Sums of squares for a spin-½ chain of period two with XXX, ZXX and ZZ terms

Each cell n ∈ ℤ has two spins ½, with Pauli matrices (Xₙ, Yₙ, Zₙ) and (X′ₙ, Y′ₙ, Z′ₙ), and

H = Σₙ [−XₙX′ₙXₙ₊₁ − 2 ZₙX′ₙXₙ₊₁ − 1.5 Z′ₙZₙ₊₁].

Bound the ground-state energy per cell, e, by writing H as a constant plus squares.

Bounds are rounded outwards (lower ones down, upper ones up), but values after ≈ are rounded to the nearest. Gaps come from the printed numbers.

Term by term, e ≥ −4.5. Anticommuting terms do better, with a term shared among its translates where that helps: (−1.5Z′₁Z₂ − X₂X′₂X₃)² = 3.25 and (−Z₁X′₁X₂ − Z₂X′₂X₃)² = 2, so e ≥ −√3.25 − √2 ≥ −3.217.

A square A†A has a nonnegative mean, and a Pauli string's lies in [−1, 1]. Write ≃ for equality once summed over translates.
A = 3 − 3Z′₁Z₂ − X₂X′₂X₃ has A†A = 19 − 18Z′₁Z₂ − 6X₂X′₂X₃ ≃ 19 − 18Z′₁Z₂ − 6X₁X′₁X₂.
B = 3 − X₁X′₁X₂ − 2Z₁X′₁X₂ − 2Z₂X′₂X₃ has B†B = 18 − 6X₁X′₁X₂ − 12Z₁X′₁X₂ − 12Z₂X′₂X₃ ≃ 18 − 6X₁X′₁X₂ − 24Z₁X′₁X₂.
The summand of H is then ≃ (1/12) A†A + (1/12) B†B − 37/12, so e ≥ −37/12 ≈ −3.0833.

Matrix-product states of bond dimension χ give e ≤ −2.883 (χ = 2), −2.911 (χ = 4) and −2.912 (χ = 8 to 32). From its unrounded means, the best has ⟨A†A⟩ = 0.163 and ⟨B†B⟩ = 1.888. With their weights these contribute 0.014 + 0.157 = 0.171, which up to rounding is its excess over −37/12. The best product state found has −1.846, which puts the correlation energy at about 1.066. Gaps to −2.912 below are fractions of that.

A semidefinite program finds the best squares built from all strings, of limited length, in a window of sites (ordered 1, 1′, 2, …), with leftover terms of H bounded by their size:

most factors | most sites spanned | window | strings | e ≥ | gap | time
1 | 1 | 4 | 13 | −4.5 | 149% | 0.02 s
1 | 1 | 12 | 37 | −4.5 | 149% | 0.02 s
2 | 2 | 4 | 40 | −3.737 | 77% | 0.02 s
2 | 2 | 10 | 112 | −3.590 | 64% | 0.04 s
2 | 3 | 6 | 100 | −3.588 | 63% | 0.05 s
3 | 3 | 4 | 112 | −3.737 | 77% | 0.04 s
3 | 3 | 6 | 208 | −3.031 | 11% | 0.1 s
2 | 3 | 10 | 184 | −3.588 | 63% | 0.07 s
3 | 3 | 8 | 304 | −3.031 | 11% | 0.2 s
3 | 3 | 12 | 496 | −3.031 | 11% | 0.4 s
3 | 4 | 6 | 397 | −3.031 | 11% | 0.2 s
4 | 4 | 6 | 640 | −3.031 | 11% | 0.5 s
4 | 4 | 8 | 1024 | −3.031 | 11% | 2 s

So −3.031 ≤ e ≤ −2.912. The lower bound comes from the row (3, 3, 12), by a separate certificate that is not printed.

uncertified mean | best row's optimum | trial state
XₙX′ₙXₙ₊₁ | 0.234 | 0.276
ZₙX′ₙXₙ₊₁ | 0.670 | 0.602
Z′ₙZₙ₊₁ | 0.971 | 0.955